Zero-point isotope shift between ¹²⁰Sn³⁵Cl and ¹²⁰Sn³⁷Cl

The ²Π state of ¹²⁰Sn³⁵Cl, not rotating and with electron spin ignored, is modelled in cm⁻¹ on the whole line by

H = −1.22043 d²/dx² + V, V = 25830y² + 200y³ + 2300y⁴ − 500y⁵, y = 1 − e⁻ˣ < 1.

Here x = 1.4(r − 2.366) for a bond length r in Å, and the reduced mass 27.0731 u gives the kinetic coefficient K = 1.22043. V was fitted to CCSD(T)/def2-TZVPP energies from 2.17 to 2.72 Å (rms error 1 cm⁻¹ about its unrounded minimum) and made to keep a single well outside that range; the rounded numbers define H.

For ¹²⁰Sn³⁷Cl (reduced mass 28.2549 u) V is the same and K = 1.16939. With E(K) the lowest eigenvalue, bound Δ = E(1.22043) − E(1.16939), and the rms spread of r in ¹²⁰Sn³⁵Cl. All claims are about this model, not about experiment.

Bounds, including derived ones and any figure marked "at least", are rounded outwards (lower ones down, upper ones up). Percentages of Δ come from the printed bounds, and ⟨V⟩ is the printed upper bound less the kinetic energy.

Sturm's theorem gives V ≥ 25840(y + 1×10⁻⁵)² − 0.03, a Morse curve, so at each K used below

E(K) ≥ 1.00001√(25840K) − K/4 − 0.03.

This is 177.2502 for ¹²⁰Sn³⁵Cl and 173.5098 for ¹²⁰Sn³⁷Cl. The state exp(−px − be⁻ˣ) has kinetic energy Kp/2. For ¹²⁰Sn³⁵Cl, p = 145.1 and b = 145.6 give 88.5421965 and ⟨V⟩ ≈ 88.7855666, so E ≤ 177.3277631, with energy variance 0.03249. For ¹²⁰Sn³⁷Cl, p = 148.3 and b = 148.8 give 86.7102685 and ⟨V⟩ ≈ 86.8744413, so E ≤ 173.5847098, with energy variance 0.03647. From V ≥ 25900y² − 2, the next levels are at least 528.6 and 517.4. Temple's inequality subtracts 0.03249/351.27 and 0.03647/343.82, leaving the lower bounds 177.3276705 and 173.5846036.

Subtracting gives 3.66 ≤ Δ ≤ 3.82 with the Morse bound. But H is linear in K, so E(K) is concave, and the slope Δ/0.05104 lies between those of chords reaching a distance h further out on either side, to fictitious masses. Errors in E are then multiplied by 0.05104/h, while curvature costs more as h grows. With h = 0.05, the Morse formula gives E(1.27043) ≥ 180.8389 and E(1.11939) ≥ 169.7654, so

(180.8389 − 177.3277631)/0.05 ≤ Δ/0.05104 ≤ (173.5847098 − 169.7654)/0.05, or 3.58 ≤ Δ ≤ 3.90.

The table repeats this with three grades of bound on E, each also calculated at the fictitious masses. The last multiplies the trial state by a sextic in y (4 ms per mass), which gives [177.3277148, 177.3277149] and [173.5846580, 173.5846581] for the two real ones.

Δ from | Morse | Temple | Temple, 7 functions
subtraction | [3.66, 3.82] | [3.74296, 3.74316] | [3.7430567, 3.7430569]
h = 0.6 | [3.3, 4.5] | [3.3, 4.5] | [3.3, 4.5]
h = 0.2 | [3.54, 3.98] | [3.56, 3.97] | [3.56, 3.97]
h = 0.05 | [3.58, 3.90] | [3.66, 3.83] | [3.66, 3.83]
h = 0.01 | [3.29, 4.18] | [3.695, 3.793] | [3.695, 3.792]
h = 0.002 | [1.7, 5.7] | [3.699, 3.790] | [3.701, 3.786]

With the Morse bound, subtraction (4.3% of Δ) beats the best chords (8.5%, at h = 0.05). With Temple's, subtraction (0.0053% of Δ) beats the best chords (2.4%, at h = 0.002). With 7 functions, subtraction (5.3×10⁻⁶% of Δ) beats the best chords (2.3%, at h = 0.002). The table's best ends give 3.7430567 ≤ Δ ≤ 3.7430569 cm⁻¹. The harmonic rule √25830·(√1.22043 − √1.16939) = 3.75232 is too high by at least 0.0092; less the Morse term 0.05104/4 it is 3.73956, too low by at least 0.0034.

The slope dE/dK is ⟨−d²/dx²⟩. Chords to K = 1.22043 ± 0.001, with 11 functions, put it between 72.543 and 72.574, so Heisenberg's inequality gives Var x ≥ 1/(4·72.574). In the other direction, the sum rule Σₙ(Eₙ − E₀)|x₀ₙ|² = 1.22043 gives Var x ≤ 1.22043/(E₁ − E₀). From V ≥ 26000y² − 5, E₂ ≥ 878, and Lehmann's method with 10 functions proves E₁ − E₀ ≥ 353.008. Dividing by the scale 1.4 Å⁻¹, the rms spread of r in ¹²⁰Sn³⁵Cl lies in [4.1922, 4.1999] pm. A grid solution has 4.1963 pm, with 0.34% of the sum rule beyond n = 1 (both uncertified). The harmonic value 4.18749 pm is too low by at least 0.0047 pm.

Gaps and ratios use the printed bounds unless stated. Intermediate decimals and uncertified values are each rounded from full precision.